Delsarte–Yudin and Cohn–Woo three-point bounds for 18 particles on the sphere S⁴ with the Yukawa repulsion exp(−3r)/r

N = 18 classical particles lie on the unit sphere in ℝ⁵, and r is the chord between two. The energy E sums exp(−3r)/r over all 153 pairs, and E₀ is its minimum.

Bounds are rounded outwards (lower ones down, upper ones up). The percentages that pairs and triples leave or close come from the printed bounds.

Write exp(−3r)/r as f(t), with t = x·y = 1 − r²/2. The zonal polynomials of S⁴ are P₁ = t, P₂ = (5t² − 1)/4, P₃ = (7t³ − 3t)/4, P₄ = (21t⁴ − 14t² + 1)/8, … By the addition theorem, each structure factor S_k = 1 + (1/9) Σ_pairs P_k(t) is a sum of squares. For h = Σ c_k P_k,
E = 162 c₀ − 9 h(1) + Σ_pairs (f − h) + 9 Σ_(k≥1) c_k S_k,
so E₀ ≥ 162 c₀ − 9 h(1) if h ≤ f and c₁, c₂, … ≥ 0.

Where should h touch f? The uniform moments are ⟨t^j⟩ = 0, 1/5, 0, 3/35, … If S₁ to S_m vanished, a particle's 17 partners would have Σ t^j = 18⟨t^j⟩ − 1 = −1, 13/5, −1, 19/35, … up to j = m. Rule m, the Gauss or Radau quadrature for these sums, puts w partners at each root t of a polynomial. As f's derivatives are nonnegative, its Hermite interpolant there is an h ≤ f. Each has c_k ≥ 0, and proves E₀ ≥ 9 Σ w f. The last column is the rule's own 1 + Σ w P_(m+1)(t), which no real configuration can make negative. All entries are calculated from the unrounded t and w.
m | polynomial | t (w) | f(t) | lower bound | S_(m+1)
1 | 17t + 1 | −1/17 (17) | 0.008732 | 1.335 | −3.2
2 | (t + 1)(10t − 1) | −1 (2.45), 1/10 (14.55) | 0.001239, 0.01332 | 1.770 | −2.5
3 | 15t² + 5t − 2 | −0.568 (6.22), 0.235 (10.78) | 0.002783, 0.01976 | 2.0731 | 0.36
At m = 4 the rule needs w = −0.60 at t = −1. Rule 3 has S₅ = 2.6, S₆ = 1.3, S₇ = −0.16, S₈ = 1.0, S₉ = 1.3. Imposing S_k ≥ 0 up to k = 16 gives 2.0790.

For an explicit h of degree 3, round the nodes to −0.6, −0.6, 0.2, 0.2 (doubled where h is tangent). Calculated unrounded and shown to 6 decimals, f's divided differences are
order 0: 0.002611, 0.002611, 0.017779, 0.017779
order 1: 0.005194, 0.01896, 0.053279
order 2: 0.017208, 0.042898
order 3: 0.032112
h = 0.002611 + 0.005194(t + 0.6) + 0.017208(t + 0.6)² + 0.032112(t + 0.6)²(t − 0.2)
= 0.00961 + 0.029697t + 0.04932t² + 0.032112t³
= 0.019474 + 0.043459 P₁ + 0.039456 P₂ + 0.01835 P₃.
Here f − h = (t + 0.6)²(t − 0.2)² f⁽⁴⁾(ξ)/24 ≥ 0, h(1) = 0.120739 and E₀ ≥ 2.068.

Could real particles follow rule 3? Call its shells A, B. The polynomials ℓ_a = Σ ℓ_ak P_k that are 1 on shell a and 0 on the others are 0.2924 − 1.2457 P₁, 0.7076 + 1.2457 P₁. Sums of their products would be uniform averages, so a pair in shell c, at t, would carry 18 Σ ℓ_ak ℓ_bk P_k(t)/n_k − ℓ_a(1)δ_bc − ℓ_b(1)δ_ac triangles with the other sides a and b, where n_k = 1, 5 counts harmonics. The table uses the unrounded t and ℓ.
ab on c | Gram determinant | count
AA on A | −0.335 | 0.272
AB on A | 0.451 | 4.944
BB on A | 0.505 | 5.84
AA on B | 0.451 | 2.85
AB on B | 0.505 | 3.366
BB on B | 0.861 | 6.418
The count is positive, although a negative determinant forbids the triangle, for AA on A. About one particle, each of its B partners would see others at azimuthal cosines −0.659 (×3.366), 0.19 (×6.418), so (from the unrounded values) their structure factors on S³ would start 0, 0, 0.16, 0.95, 2.68, 0.58, −0.1, first negative at k = 7.

For three distinct particles x, y, z let u = x·y, v = x·z, p = y·z − uv and q = (1 − u²)(1 − v²). The zonal polynomials of the azimuths about x become Q₀ = 1, Q₁ = p, Q₂ = (4p² − q)/3, Q₃ = 2p³ − pq, Q₄ = (16p⁴ − 12p²q + q²)/5, Q₅ = (16p⁵ − 16p³q + 3pq²)/3, … Averaged over triples, M_k[i, j] = 16⟨u^i v^j Q_k⟩ + ⟨u^(i+j) (1 − u²)^k⟩ is positive semidefinite, by the same addition theorem, and the Gram determinant requires q ≥ p². A semidefinite program adds this up to total degree D, and interval arithmetic verifies its bound.
D | moments | nearest shells t (w) with w > 0.06, uncertified | lower bound | seconds
6 | 22 | −0.61 (4.5), −0.42 (2), 0.24 (10.6) | no gain | 0.2
8 | 40 | −0.61 (4.4), −0.43 (2), 0.24 (10.6) | no gain | 0.2
10 | 66 | −0.7 (1.1), −0.53 (5.1), −0.03 (0.7), 0.25 (10.2) | 2.0846 | 0.6
12 | 101 | −0.69 (1), −0.55 (4.7), −0.32 (0.7), 0.05 (0.6), 0.25 (10) | 2.0856 | 1.7
14 | 146 | …, −0.62 (3.3), −0.48 (2.7), −0.15 (0.5), 0.24 (9.2), 0.29 (1.1) | 2.0865 | 9.1
16 | 203 | …, −0.51 (3.2), −0.26 (0.7), 0.06 (0.4), 0.25 (9.9), 0.32 (0.2) | 2.0875 | 29

The best of 1000 numerical descents has, numerically, 4 kinds of site (8 + 4 + 4 + 2), with t from −0.748 to 0.371. Its verified energy gives 2.0875 ≤ E₀ ≤ 2.1194. Pairs alone leave 1.9% of the upper bound. Triples close 0% of that at D = 6, 0% at D = 8, 13.9% at D = 10, 16.3% at D = 12, 18.6% at D = 14 and 21.0% at D = 16, leaving 1.5%.

At D = 10 the gain over pairs (uncertified) falls to 3% without q ≥ p², 81% without M₀, 16% without M₁ and under 1% without M₂. It stays above 95% without any one of M₃, M₄ and M₅. At D = 16, S₁ to S₇ are 0, 0, 0.0095, 0.46, 2.5, 1.3, 0.099 in the relaxed optimum (where 0 means under 10⁻⁴) and 6.4×10⁻⁵, 0.010, 0.063, 0.50, 2.3, 1.3, 0.20 in the trial. On the trial, the certificate's slack comes from penalized triangles (52%), M₂ (24%), M₁ (14%) and smaller terms (10%). No pair's slack can exceed the gap, so interval bounds on it show that a ground state has every r ≥ 0.41.